Ising model on the stacked triangular lattice, with J₁, J₂, J₃, W and h

The infinite stacked triangular lattice consists of the integer points (x, y, z), with metric R² = x² + xy + y² + 2z². Each site has a spin σ = ±1, and H = Σ J σᵢσⱼ + Σ W σᵢσⱼσₖ − Σ h σᵢ, counting each pair once, with couplings labelled by symmetry class. W acts on every image of the equilateral triangle (0,0,0), (1,0,0), (0,1,0) (2 per site).

class | R² | example | pairs per site
1 | 1 | (0,0,0) to (1,0,0) | 3
2 | 2 | (0,0,0) to (0,0,1) | 1
3 | 3 | (0,0,0) to (1,0,1), Δz = ±1 | 6

Bound the ground-state energy per site, E₀, for (J₁, J₂, J₃, W, h) = (6, 4, 2, −3, 24), (10, 5, 2, −2, 11) and (8, 8, 2, −1, 78).

With spatial averages M = ⟨σ⟩, C = ⟨σᵢσⱼ⟩ and T = ⟨σᵢσⱼσₖ⟩, the energy per site is E = 3J₁C₁ + J₂C₂ + 6J₃C₃ + 2WT − hM. An inequality that holds in every state of a small cluster can be averaged over all the cluster's symmetry images. That makes it a linear constraint on these moments in any configuration, periodic or not. Below, a, b, c, … are the values on a cluster's sites, in order, and brackets give the classes of their pairs. Each step adds a constraint that the last optimum violates, and minimizes E again. The steps were picked from a wider search, with the final certificate known.

For (6, 4, 2, −3, 24), E = −24M + 18C₁ + 4C₂ + 12C₃ − 6T. Term by term, E ≥ −64 at the moments (M, C₁, C₂, C₃, T) = (1, −1, −1, −1, 1).
On the pair a (0,0,0), b (1,0,1) [in class 3], L₁ = ⟨(1−a)(1−b)⟩ = 1 − 2M + C₃ ≥ 0. It was −2 at the last optimum; now linear programming gives E ≥ −40 at (1, −1, −1, 1, 1).
On (0,0,0), (0,0,1) [in class 2], L₂ = ⟨(1−a)(1−b)⟩ = 1 − 2M + C₂ ≥ 0. It was −2, but (0, −1, −1, −1, 1) still reaches −40.
On the equilateral triangle a (0,0,0), b (1,0,0), c (0,1,0) [all pairs in class 1], ⟨(a+b+c)²⟩ = 3 + 6C₁ ≥ 1, as the sum is odd, so L₃ = 1 + 3C₁ ≥ 0. It was −2; now E ≥ −28 at (0, −1/3, −1, −1, 1).
On (0,0,0), (0,1,0), (1,0,1) [ab in class 1; ac, bc in 3], (a+b+c)² ≥ 1 gives L₄ = 1 + C₁ + 2C₃ ≥ 0. It was −4/3; now E ≥ −76/3 at (1/3, −1/3, −1/3, −1/3, 1).
On (0,0,0), (1,0,0), (0,1,0) [all pairs in class 1; abc in T], L₅ = ⟨(1−a)(1−b)(1−c)⟩ = 1 − 3M + 3C₁ − T ≥ 0. It was −2; now E ≥ −84/5 at (1/5, 1/5, −3/5, −3/5, 1).
On a (0,0,0), b (1,0,0), c (0,1,0), d (0,0,1), e (1,0,1), add these lines, whose means follow the arrows:
  −(a + b + c) − 2(d + e) → −7M
  4de + ab + ac + bc → 7C₁
  2(ad + be) → 4C₂
  2(ae + bd + cd + ce) → 8C₃
  −abc → −T
Over 2⁵ states the least sum is −5, so L₆ = 5 − 7M + 7C₁ + 4C₂ + 8C₃ − T ≥ 0. It was −16/5; now E ≥ −68/5 at (1/5, 1/5, 1/5, −3/5, 1).
On the tetrahedron a (0,0,0), b (1,0,0), c (0,1,0), d (0,0,1), add:
  a − (b + c) − 2d → −3M
  bc − (ab + ac) → −C₁
  −2ad → −2C₂
  2(bd + cd) → 4C₃
  −abc → −T
Over 2⁴ states the least sum is −3, so L₇ = 3 − 3M − C₁ − 2C₂ + 4C₃ − T ≥ 0. It was −8/5; now E ≥ −40/3 at (1/3, 1/3, −1/3, −1/3, 1).
The certificate is E + 40/3 = (8/3)L₁ + (127/36)L₅ + (13/12)L₆ + (1/6)L₇ + (11/9)(1 − T), in which no term is negative. From above, a search of periodic cells suggests σ = −1 only where 2x − 2y + 3z ≡ 0, 2 mod 6 (6-site cell). Per cell 6 of 18, 4 of 6 and 24 of 36 pairs are antiparallel, which matches the optimum, so E₀ = −40/3.
Relative to the ordering energy (a uniformly random configuration’s energy minus this one’s), 40/3, the gap went 380%, 200%, 200%, 110%, 90%, 26%, 2.0%, 0, and dropping one constraint reopens it to 74% (L₅), 26% (L₆) or 2.0% (L₇). Dropping just L₁ costs nothing. The simpler choice of σ = −1 only where x − y ≡ 0 mod 3 (3-site cell) has moments (1/3, −1/3, 1, −1/3, −1), so the certificate's nonzero terms are L₆ = 8/3 and 1 − T = 2, and it lies (13/12)·(8/3) + (11/9)·2 = 16/3 above the lower bound.

For (10, 5, 2, −2, 11), E = −11M + 30C₁ + 5C₂ + 12C₃ − 4T. With L₁ to L₇, E ≥ −16 at (−1/3, −1/3, −1/3, −1/3, 1).
On the tetrahedron a (0,0,0), b (0,1,0), c (0,0,1), d (1,0,1) [ab, cd in 1; ac in 2; ad, bc, bd in 3], ⟨(a+b+c+d+1)²⟩ = 5 + 8M + 4C₁ + 2C₂ + 6C₃ ≥ 1, so L₈ = 2 + 4M + 2C₁ + C₂ + 3C₃ ≥ 0. It was −4/3; now E ≥ −72/5 at (−1/15, −1/3, −1/15, −1/3, 1/5).
On a (0,0,0), b (1,0,0), c (0,1,0), d (0,0,1), e (1,0,1) [ab, ac, bc, de in 1; ad, be in 2; ae, bd, cd, ce in 3], ⟨(a+b+c+d+e)²⟩ = 5 + 8C₁ + 4C₂ + 8C₃ ≥ 1, so L₉ = 1 + 2C₁ + C₂ + 2C₃ ≥ 0. It was −2/5; now E ≥ −25/2 at (−1/6, −1/3, 1/3, −1/3, 1/2).
On a (0,0,0), b (1,0,0), c (0,1,0), d (0,0,1), e (1,0,1), f (0,1,1) [ab, ac, bc, de, df, ef in 1; ad, be, cf in 2; ae, af, bd, bf, cd, ce in 3], ⟨(a+b+c+d+e+f+1)²⟩ = 7 + 12M + 12C₁ + 6C₂ + 12C₃ ≥ 1, so L₁₀ = 1 + 2M + 2C₁ + C₂ + 2C₃ ≥ 0. It was −1/3; now E ≥ −37/3 at (0, −1/3, 1/3, −1/3, 0).
The certificate is E + 37/3 = (7/3)L₃ + L₄ + 4L₅ + (9/2)L₉ + (1/2)L₁₀. Take σ = −1 only where 2x − 2y + 3z ≡ 0, 1, 4 mod 6 (6-site cell). Per cell 12 of 18, 2 of 6 and 24 of 36 pairs are antiparallel, which matches the optimum, so E₀ = −37/3.
Relative to the ordering energy, 37/3, the gap went 30%, 17%, 1.4%, 0, and dropping one constraint reopens it to 19% (L₃), 2.7% (L₄), 39% (L₅), 8.1% (L₉) or 1.4% (L₁₀). For general couplings the multipliers are (3J₁ − J₂ − 3J₃ + 6W)/3 on L₃, 3J₃ − J₂ on L₄, −2W on L₅, (2J₂ + 6W + h)/2 on L₉ and (−6W − h)/2 on L₁₀. Varying J₂ alone, the proof holds for 1/2 ≤ J₂ ≤ 6. Below 1/2 the structure is beaten by σ = +1 only where x − y ≡ 0 mod 3 (3-site cell), with moments (−1/3, −1/3, 1, −1/3, 1). Above 6 it is beaten by σ = −1 only where y + z ≡ 0 mod 2 (2-site cell), with moments (0, −1/3, −1, 1/3, 0).

For (8, 8, 2, −1, 78), E = −78M + 24C₁ + 8C₂ + 12C₃ − 2T. With L₁ to L₁₀, E ≥ −48 at (1, 1/3, 1, 1, −1).
On (0,0,0), (1,0,0) [in class 1], L₁₁ = ⟨(1−a)(1−b)⟩ = 1 − 2M + C₁ ≥ 0. It was −2/3; now E ≥ −268/7 at (3/7, −1/7, −1/7, −1/7, −5/7).
On the sites of L₈, ⟨(a+b+c+d−1)²⟩ = 5 − 8M + 4C₁ + 2C₂ + 6C₃ ≥ 1, so L₁₂ = 2 − 4M + 2C₁ + C₂ + 3C₃ ≥ 0. It was −4/7; now E ≥ −38 at (1/2, 0, 0, 0, −1/2).
On the sites of L₉, ⟨(a+b+c+d+e−2)²⟩ = 9 − 20M + 8C₁ + 4C₂ + 8C₃ ≥ 1, so L₁₃ = 2 − 5M + 2C₁ + C₂ + 2C₃ ≥ 0. It was −1/2; now E ≥ −188/5 at (3/5, 1/5, 1/5, 1/5, −1/5).
On the sites of L₁₀, ⟨(a+b+c+d+e+f−3)²⟩ = 15 − 36M + 12C₁ + 6C₂ + 12C₃ ≥ 1, so L₁₄ = 7 − 18M + 6C₁ + 3C₂ + 6C₃ ≥ 0. It was −4/5; now E ≥ −112/3 at (2/3, 1/3, 1/3, 1/3, 0).
The certificate is E + 112/3 = 10L₁ + 7L₂ + 2L₅ + 16L₁₁ + (1/3)L₁₄. Take σ = −1 only where 2x − 2y + 3z ≡ 0 mod 6 (6-site cell). Per cell 6 of 18, 2 of 6 and 12 of 36 pairs are antiparallel, which matches the optimum, so E₀ = −112/3.
Relative to the ordering energy, 112/3, the gap went 29%, 2.6%, 1.8%, 0.71%, 0, and dropping one constraint reopens it to 6.0% (L₁), 25% (L₂), 5.4% (L₅), 29% (L₁₁) or 0.71% (L₁₄). As C₂ = 1/3 − L₁ + (1/2)L₂ − L₁₁ + (1/6)L₁₄, any configuration within ε of E₀ has 1/3 − (1/10)ε ≤ C₂ ≤ 1/3 + (1/2)ε.

The searches whose results were kept took 1 s.